The one-dimensional soft-Coulomb model of [H–He–H]⁺

Three electrons on a continuous line repel by w(r) = 1/√(r² + 1), in atomic units. Fixed nuclei of charges 1, 2 and 1 at x = −4, 0 and 4 attract each with v(x) = −1/√((x + 4)² + 1) − 2/√(x² + 1) − 1/√((x − 4)² + 1). E is the lowest doublet, and E′ the lowest quartet. Nuclear repulsion is not included.

Bounds, including those on v, orbital energies and Onsager's cost, are rounded outwards (lower ones down, upper ones up). Gaps and the percentage recovered come from the printed numbers.

Cutting the line at ±12 with Neumann conditions can only lower E, and v ≥ −0.353 outside. With one, two or three electrons out there, their repulsion dropped and the rest bounded as below, the energy is at least −3.287 − 0.353 = −3.640, −1.991 − 2 × 0.353 = −2.697 or −3 × 0.353 = −1.059. So a lower bound for |x| < 12 holds on the whole line, up to −3.640.

At the nuclei, v(0) = −1/√17 − 2 − 1/√17 = −2.485 and v(4) = −1/√65 − 2/√17 − 1 = −1.609. Inside the cuts, orbitals 1 to 6 have energies of at least −1.991, −1.435, −1.316, −1.106, −0.827, −0.631. Dropping w gives E ≥ −2 × 1.991 − 1.435 = −5.417.

Onsager: w is positive definite, so the three electrons with countercharges 0.6, 1.4 and 0.6 at −4, 0 and 4 have energy ≥ 0, self-terms included. In place of their repulsion, v becomes −0.4/√((x + 4)² + 1) − 0.6/√(x² + 1) − 0.4/√((x − 4)² + 1), at a cost of ½(3 + 0.6² + 1.4² + 0.6²)w(0) + 1.68w(4) + 0.36w(8) ≤ 3.293. The new levels inside the cuts give E ≥ −2 × 0.591 − 0.439 − 3.293 = −4.914, recovering 38% of w's effect (about 1.32).

A preliminary trial state gives E ≤ −4.09. Bazley's inequality w ≥ P[P(w + c)⁻¹P]⁻¹P − c holds for any projection P and shift c > 0. If P keeps the orbital products with energy under the cutoff −4.09 + 3c, all others stay at or above −4.09, and a finite matrix gives the bound. Projected singly, the pairs in the orbitals (1,1,2), even or odd under exchange, would trade means for harmonic means:
pair | number | ⟨w⟩ | 1/⟨1/(w + 0.05)⟩ − 0.05
(1,1) even | 1 | 0.743 | 0.675
(1,2) odd | 1.5 | 0.443 − 0.060 ≈ 0.383 | 0.333
(1,2) even | 0.5 | 0.443 + 0.060 ≈ 0.503 | 0.401
First order is about −5.417 + 0.743 + 1.5 × 0.383 + 0.5 × 0.503 ≈ −3.848. The cutoff −3.94 keeps 28 doublets and gives −4.107. The best trial state's main configurations in the first eight orbitals have these uncertified weights.
orbitals | energy | in that matrix's lowest state | in the best trial state
(1,1,2) | −2 × 1.991 − 1.435 = −5.417 | 0.5845 | 0.5502
(1,1,4) | −2 × 1.991 − 1.106 = −5.088 | 0.2288 | 0.2160
(1,2,3) | −1.991 − 1.435 − 1.316 = −4.742 | 0.1602 | 0.1932
(1,3,4) | −1.991 − 1.316 − 1.106 = −4.413 | 0.0192 | 0.0282
(1,1,6) | −2 × 1.991 − 0.631 = −4.613 | 0.0039 | 0.0037
(2,2,4) | −2 × 1.435 − 1.106 = −3.976 | 0.0020 | 0.0029
(2,4,4) | −1.435 − 2 × 1.106 = −3.647 | left out | 0.0015
all others | – | 0.0014 | 0.0043

Rayleigh–Ritz with walls at ±12 gives upper bounds, and gaps are relative to w's effect, 1.32.
c | cutoff | Neumann states | lower | upper | gap | time
0.05 | −3.94 | 28 | −4.107 | −4.085 | 1.7% | 50 ms
0.2 | −3.49 | 69 | −4.0980 | −4.0897 | 0.63% | 70 ms
0.5 | −2.59 | 214 | −4.0941 | −4.0915 | 0.20% | 0.10 s
1 | −1.09 | 769 | −4.09269 | −4.09206 | 0.048% | 0.44 s
With fewer states, Neumann cuts at ±6 give −4.135 inside but only −4.164 outside, and walls there give −4.049. Neumann cuts at ±8 give −4.094 inside and −3.861 outside, and walls there give −4.090. Altogether −4.09269 ≤ E ≤ −4.09206.

The same method encloses the other state.
state | bound without w (inside the cuts) | main orbitals and weight | lower | upper | minus E
lowest quartet | −4.742 | (1,2,3), 78% | −3.946178 | −3.946159 | [0.145882, 0.146531]

Moving the three nuclei gives:
spacings | nuclear repulsion | that plus E | E′ − E
3, 3 | 4w(3) + w(6) = 1.4293 | [−3.07780, −3.07712] | [0.27159, 0.27241]
3.5, 3.5 | 4w(3.5) + w(7) = 1.2403 | [−3.03611, −3.03550] | [0.19450, 0.19538]
4, 4 | 4w(4) + w(8) = 1.094177 | [−2.99852, −2.99788] | [0.145882, 0.146531]
4.5, 4.5 | 4w(4.5) + w(9) = 0.9782 | [−2.9693, −2.9678] | [0.11567, 0.11737]
5.5, 5.5 | 4w(5.5) + w(11) = 0.8061 | [−2.9338, −2.9318] | [0.08883, 0.09086]
The total rises at each step outwards.